¹⁹F in the d5/2–s1/2 shell model with pairing and quadrupole forces, spin 5/2

¹⁹F is modelled as one proton and two neutrons outside an inert ¹⁶O core, in the finite basis of the orbits 0d5/2 and 1s1/2 at ε = 0 and 0.9 MeV. They interact only through isovector pairing of time-reversed states, with G = 0.5 MeV (so that a J = 0 pair in one orbit gains (j + ½)G), and the force −0.2 MeV·(r₁r₂/b²)² P₂(cos θ₁₂) between distinct nucleons, for oscillator orbitals of length b. Bound E, the lowest of the 9 levels with spin I = 5/2.

After allowing for any numerical error, bounds are rounded outwards (lower ones down, upper ones up). Gaps come from the printed numbers.

Diagonal elements of the interaction V, in MeV:
d5/2–d5/2, J = 0…5: −2.06, −0.37, −0.06, 0.23, 0.28, −0.20
d5/2–s1/2, J = 2, 3: 0.08, −0.40 (T = 0) and −0.08, 0.40 (T = 1)
s1/2–s1/2, J = 0, 1: −0.50, 0
Between J = 0 pairs in d5/2, s1/2, V ≈ [−2.06, −1.56; −1.56, −0.50].

Average over all determinants of protons (d5/2)¹, neutrons (d5/2)². Pair counts times means of the unrounded V, isospin 0 then 1, are (7/6)·(−0.080) + (11/6)·0.012 for d5/2–d5/2. With Σε = 0, this centroid, taken without regard to spin, is −0.07.

H is the sum over 3 pairs of V + (ε₁ + ε₂)/2, whose lowest eigenvalues, with their (J, T), are at least −2.816 (0, 1), −0.526 (1, 0), −0.454 (3, 0) and −0.298 (2, 1). So E ≥ 3·(−2.816) ≥ −8.45.

Minimizing ⟨H⟩ over two-body density matrices that obey necessary conditions gives a lower bound. Coupled to good angular momentum, the matrix has 16 entries, with ⟨I²⟩ = 35/4 (which fixes the spin only on average) and ⟨T²⟩ ≥ 3/4. D, Q and G require ⟨O†O⟩ ≥ 0 for O = aa, a†a† and a†a, and T1 and T2 require ⟨O†O + OO†⟩ ≥ 0 for a†a†a† and a†a†a, in blocks labelled by the rank and isospin of O. Where a row's optimum clearly violates a block not yet imposed, one is named.
conditions | blocks, largest size | E ≥ | gap | violated eigenvalue | time
D | 8, 2 | −5.70 | 72% | G(1, 0): −0.13 | 10 ms
DQ | 16, 2 | −5.70 | 72% | G(1, 0): −0.13 | 20 ms
DG | 20, 3 | −4.79 | 44% | T2(5/2, 1/2): −0.059 | 30 ms
DQG | 28, 3 | −4.79 | 44% | T2(5/2, 1/2): −0.059 | 30 ms
+T1 | 40, 6 | −4.79 | 44% | T2(5/2, 1/2): −0.059 | 60 ms
+T2 | 55, 18 | −4.34 | 30% | – | 0.1 s
From above, diagonalization (23 states, 9 ms) gives −3.35. So −4.34 ≤ E ≤ −3.35 MeV, with the lower bound from the +T2 row, whose own certificate isn't printed. Gaps to that upper bound are shares of 3.28 MeV, the trial state's gain below the centroid.

In the trial state, the DQG certificate's squares make up its gap of 1.44 MeV (G 68%, D 32%). Of its 12 G blocks, these matter most. Listed, from unrounded values, are the lowest eigenvalue at the DQ optimum, the MeV lost if the block is dropped, its squares' value in the trial state, and the main transitions in its leading square.
block | eigenvalue | loss | value | transitions
(2, 0) | −0.08 | 0.088 | 0.09 | 64% s1/2→d5/2, 36% d5/2→s1/2
(3, 0) | −0.08 | 0.038 | 0.54 | 40% d5/2→d5/2, 39% s1/2→d5/2, 21% d5/2→s1/2
(5, 0) | −0.04 | 0.035 | 0.30 | 100% d5/2→d5/2

The orbits' occupations (uncertified), and the number of pairs in the fullest J = 0 isotriplet:
optimum | d5/2 | s1/2 | pairs
DQ | 2.49 | 0.51 | 1.97
DQG | 2.55 | 0.45 | 1.58
+T1 | 2.55 | 0.45 | 1.58
+T2 | 2.59 | 0.41 | 1.39
diagonalization | 2.68 | 0.32 | 1.08

The lowest level of each of these spins, with the same H, has these two lower bounds and upper bound:
I | DQG | +T2 | E ≤
1/2 | −4.95 | −4.77 | −2.68
3/2 | −4.91 | −4.62 | −0.61
5/2 | −4.79 | −4.34 | −3.35
7/2 | −4.46 | −3.70 | −0.46
9/2 | −3.38 | −2.81 | −0.64
11/2 | −1.78 | −1.63 | 0.28
13/2 | 0.11 | 0.11 | 0.13
These figures can't order I = 1/2, 3/2 or 7/2 against I = 5/2. Above the I = 5/2 level, I = 9/2 lies at 0.54 to 3.70, I = 13/2 lies at 3.46 to 4.47 and I = 11/2 lies at 1.72 to 4.62 MeV.